Handy–Bessis bounds for a superconducting island with Josephson energy −5 cos φ + 8 cos 3φ + 25 cos 4φ

A superconducting island has H = 4n² + V in units of its charging energy e²/2C, with V = −5 cos φ + 8 cos 3φ + 25 cos 4φ. The phase φ has period 2π, and n = −i d/dφ counts Cooper pairs, with no cut-off. Bound the lowest level, E₀.

Bounds, including derived ones, are rounded outwards (lower ones down, upper ones up). Widths come from the printed numbers.

The lowest state has no node, so cₜ = ∫ψ cos tφ dφ are the moments of a positive measure. For a test function h, (H − E)h = R with
  R = −4h″ + (−5 cos φ + 8 cos 3φ + 25 cos 4φ − E)h.
At E = E₀, ∫Rψ dφ = 0. Taking h = cos tφ gives
  12.5cₜ₊₄ + 4cₜ₊₃ − 2.5cₜ₊₁ + [4t² − E]cₜ − 2.5cₜ₋₁ + 4cₜ₋₃ + 12.5cₜ₋₄ = 0
With c₀ = 1, in terms of E, c₁, c₂ and c₃,
  c₄ = 0.04E + 0.2c₁ − 0.32c₃
  c₅ = (125 − 8E − 240c₁ + 50Ec₁ − 75c₂ − 561c₃)/625
  c₆ = (−1000 + 64E + 45c₁ − 400Ec₁ − 35025c₂ + 1250Ec₂ + 7613c₃)/15625
  c₇ = (−117000 + 2613E − 375360c₁ + 3200Ec₁ + 358325c₂ − 10000Ec₂ − 1210904c₃ + 31250Ec₃)/390625
  c₈ = (−8439000 − 2045904E + 31250E² − 10872120c₁ + 286900Ec₁ − 3100975c₂ + 80000Ec₂ + 25887232c₃ − 500000Ec₃)/9765625

Their Toeplitz matrix must be positive. Where that fails, some h has R > 0, which the integral above forbids at E₀. At E = −10.8,
  h = 41.9 + 17.5 cos φ + cos 2φ − 13 cos 3φ − 16 cos 4φ − 2 cos 5φ + cos 7φ + cos 8φ
  h″ = −17.5 cos φ − 4 cos 2φ + 117 cos 3φ + 256 cos 4φ + 50 cos 5φ − 49 cos 7φ − 64 cos 8φ
  R = 156.77 − 200.5 cos φ + 90.05 cos 2φ − 4.45 cos 3φ − 25.3 cos 4φ + 45.15 cos 5φ − 37 cos 6φ − 22.2 cos 7φ + 56.3 cos 8φ − 27.5 cos 9φ + 4 cos 10φ + 16.5 cos 11φ + 12.5 cos 12φ
R is positive, with minimum 1.4 at φ ≈ ±0.858. As h > 0 too, the local energy E + R/h exceeds E, and E₀ > −10.8 (Barta).
At E = −9,
  h = −24.5 − 46 cos φ + 4.4 cos 2φ + 18 cos 3φ + 12 cos 4φ + 5.6 cos 5φ − cos 6φ − cos 7φ − cos 8φ
  h″ = 46 cos φ − 17.6 cos 2φ − 162 cos 3φ − 192 cos 4φ − 140 cos 5φ + 36 cos 6φ + 49 cos 7φ + 64 cos 8φ
  R = 116.5 − 125.9 cos φ + 60.9 cos 2φ − 18.5 cos 3φ + 4 cos 4φ + 21.5 cos 5φ − 37.5 cos 6φ + 73 cos 7φ − 90.1 cos 8φ + 68.5 cos 9φ − 16.5 cos 10φ − 16.5 cos 11φ − 12.5 cos 12φ
R is positive, with minimum 1.4 at φ ≈ ±0.534. Here h changes sign at φ ≈ ±1.92. Kept only where h < 0, so that hR < 0, the test function is a trial state of energy below E, so E₀ < −9.
The table has the best bounds found as more moments are used, each with an exactly checked h. Diagonalization guides the search for E. The interval's width is relative to the first excitation energy, E₁ − E₀ ≈ 2.31.

moments up to | largest parity block | E₀ | width | seconds
harmonic 4 | 3 | [−34.5, 28.2] | 27 | 0.02
harmonic 6 | 4 | [−32.8, 24.7] | 25 | 0.02
harmonic 8 | 5 | [−16.4, 2.5] | 8.2 | 0.02
harmonic 10 | 6 | [−15.3, −1.3] | 6.1 | 0.03
harmonic 12 | 7 | [−10.6, −9.1] | 0.65 | 0.03
harmonic 14 | 8 | [−10.27, −9.53] | 0.32 | 0.04
harmonic 16 | 9 | [−9.926, −9.886] | 0.017 | 0.05
harmonic 20 | 11 | [−9.90628, −9.90566] | 2.7×10⁻⁴ | 0.07
harmonic 24 | 13 | [−9.9059703, −9.9059642] | 2.6×10⁻⁶ | 0.1
harmonic 28 | 15 | [−9.90596727, −9.90596722] | 2.2×10⁻⁸ | 0.1

Perturbation theory about the free island multiplies its lowest state by 1 + h₁ + h₂ + …, with
  h₁ = (720 cos φ − 128 cos 3φ − 225 cos 4φ)/576
Its partial sums, of the terms as rounded, compare with the best bounds on E₀ as follows.

order | energy term | sum | (sum − nearer bound)/(E₁ − E₀)
0 and 1 | 0 | 0 | 4.3
2 | −10249/1152 ≈ −8.90 | −8.90 | 0.44
3 | −1625/288 ≈ −5.64 | −14.54 | −2.0
4 | ≈ −0.23 | −14.77 | −2.1
5 | ≈ 8.87 | −5.90 | 1.7
6 | ≈ 10.91 | 5.01 | 6.5

Let E* be the lowest level for V = −5 cos φ + 4 cos 3φ + 25 cos 4φ. With test functions h,
  R = −4h″ + (−5 cos φ + 4 cos 3φ + 25 cos 4φ − E)h
  12.5cₜ₊₄ + 2cₜ₊₃ − 2.5cₜ₊₁ + [4t² − E]cₜ − 2.5cₜ₋₁ + 2cₜ₋₃ + 12.5cₜ₋₄ = 0
  c₄ = 0.04E + 0.2c₁ − 0.16c₃
  c₅ = (125 − 4E − 220c₁ + 50Ec₁ + 25c₂ − 609c₃)/625
  c₆ = (−500 + 16E + 1505c₁ − 200Ec₁ − 35725c₂ + 1250Ec₂ + 5561c₃)/15625
At E = −16,
  h = 3 − cos 4φ
  h″ = 16 cos 4φ
  R = 35.5 − 17 cos φ + 14.5 cos 3φ − 5 cos 4φ + 2.5 cos 5φ − 2 cos 7φ − 12.5 cos 8φ
R is positive, with minimum 2.3 at φ ≈ ±0.806. Also h > 0, so E* > −16.
Moments up to harmonic 28 put E* in [−8.30430791, −8.30430784], and E* − E₀ in [1.60165931, 1.60165943].